The first gap of the optical superlattice 6 cos 2x + 6 cos 4x

An atom on the infinite line has H = −d²/dx² + V with V = 6 cos 2x + 6 cos 4x, of period π, in recoil units. Bound the gap between bands 1 and 2.

Bounds are rounded outwards (lower ones down, upper ones up). Percentages, and bounds on the gap for this V, come from the printed numbers.

V is even, so by Floquet theory gap n lies between the levels aₙ and bₙ that grow out of cos nx and sin nx. Here they are a₁ and b₁, of antiperiod π. Subdividing the period proves V ≥ v = −6.76, against −12 from the amplitudes alone.

a₁ is the lowest level among cos x, cos 3x, cos 5x, …, where
V cos x = 3 cos x + 6 cos 3x + 3 cos 5x
V cos 3x = 6 cos x + 3 cos 5x + 3 cos 7x
V cos 5x = 3 cos x + 3 cos 3x + 3 cos 7x + 3 cos 9x
Twice the mean of f(H − E)g, for f and g up to cos 5x, is the matrix

  [4 − E, 6, 3]
  [6, 9 − E, 3]
  [3, 3, 25 − E]

At E = −0.029 its pivots in Gaussian elimination (exact in sign) are 4.03, 0.0938 and −0.172. As one is negative, min–max gives a₁ < −0.029. On the omitted waves H − E ≥ q² + v − E, where q ≥ 7 is the wave number. So the Schur complement is at least the matrix minus Σ uuᵀ/(q² + v − E), with u each wave's column of couplings. For the lower bound take E = −0.103:

omitted | u | denominator
cos 7x | (0, 3, 3) | 49 − 6.76 + 0.103 = 42.343
cos 9x | (0, 0, 3) | 81 − 6.76 + 0.103 = 74.343

The entries that change are
(2, 2): 9.103 − 9/42.343 ≈ 8.89045
(2, 3): 3 − 9/42.343 ≈ 2.78745
(3, 3): 25.103 − 9/42.343 − 9/74.343 ≈ 24.76939

The pivots become 4.10, 0.116 and 0.591. As none is negative, a₁ ≥ −0.103.

b₁ is the lowest level among sin x, sin 3x, sin 5x, …, where
V sin x = −3 sin x + 3 sin 5x
V sin 3x = 3 sin 5x + 3 sin 7x
V sin 5x = 3 sin x + 3 sin 3x + 3 sin 7x + 3 sin 9x
Up to sin 5x the matrix is

  [−2 − E, 0, 3]
  [0, 9 − E, 3]
  [3, 3, 25 − E]

At E = −2.339 its pivots are 0.339, 11.3 and −0.00339. As one is negative, b₁ < −2.339. For the lower bound take E = −2.342:

omitted | u | denominator
sin 7x | (0, 3, 3) | 49 − 6.76 + 2.342 = 44.582
sin 9x | (0, 0, 3) | 81 − 6.76 + 2.342 = 76.582

The entries that change are
(2, 2): 11.342 − 9/44.582 ≈ 11.14012
(2, 3): 3 − 9/44.582 ≈ 2.79812
(3, 3): 27.342 − 9/44.582 − 9/76.582 ≈ 27.02260

The pivots become 0.342, 11.1 and 0.00399. As none is negative, b₁ ≥ −2.342.

So 2.236 ≤ a₁ − b₁ ≤ 2.313. With other numbers of waves in each sector:

waves | b₁ | a₁ | uncertainty/gap | time
1 | [−2.44, −1.99] | [−3.2, 4.1] | 344% | 2 ms
2 | [−2.46, −1.99] | [−0.11, 0.01] | 26% | 2 ms
3 | [−2.3420, −2.3390] | [−0.103, −0.029] | 3.4% | 2 ms
4 | [−2.3417, −2.3402] | [−0.09187, −0.09176] | 0.072% | 2 ms
5 | [−2.3415278, −2.3415211] | [−0.09187, −0.09176] | 0.0052% | 2 ms
6 | [−2.34152735, −2.34152659] | [−0.09185938, −0.09185930] | 3.7×10⁻⁵% | 2 ms

The gap therefore lies in [2.24966721, 2.24966805].

A band's Wannier function is centred on x = 0 if its two edges have the same parity, and on π/2 otherwise (Kohn, Zak). Certified with up to 24 waves, and rounded outwards:

band | bottom | top | centre
1 | a₀ ≥ −2.47 | b₁ ≤ −2.34 | π/2
2 | a₁ ≥ −0.10 | b₂ ≤ 0.26 | π/2
3 | a₂ ≥ 6.81 | b₃ ≤ 8.33 | π/2

Changing one amplitude:

amplitude of cos 4x | a₁ − b₁
−6 | [8.74, 8.75]
0 | [5.30, 5.31]
3 | [3.58, 3.59]
6 | [2.24, 2.25]
12 | [0.823, 0.824]
18 | [0.323, 0.324]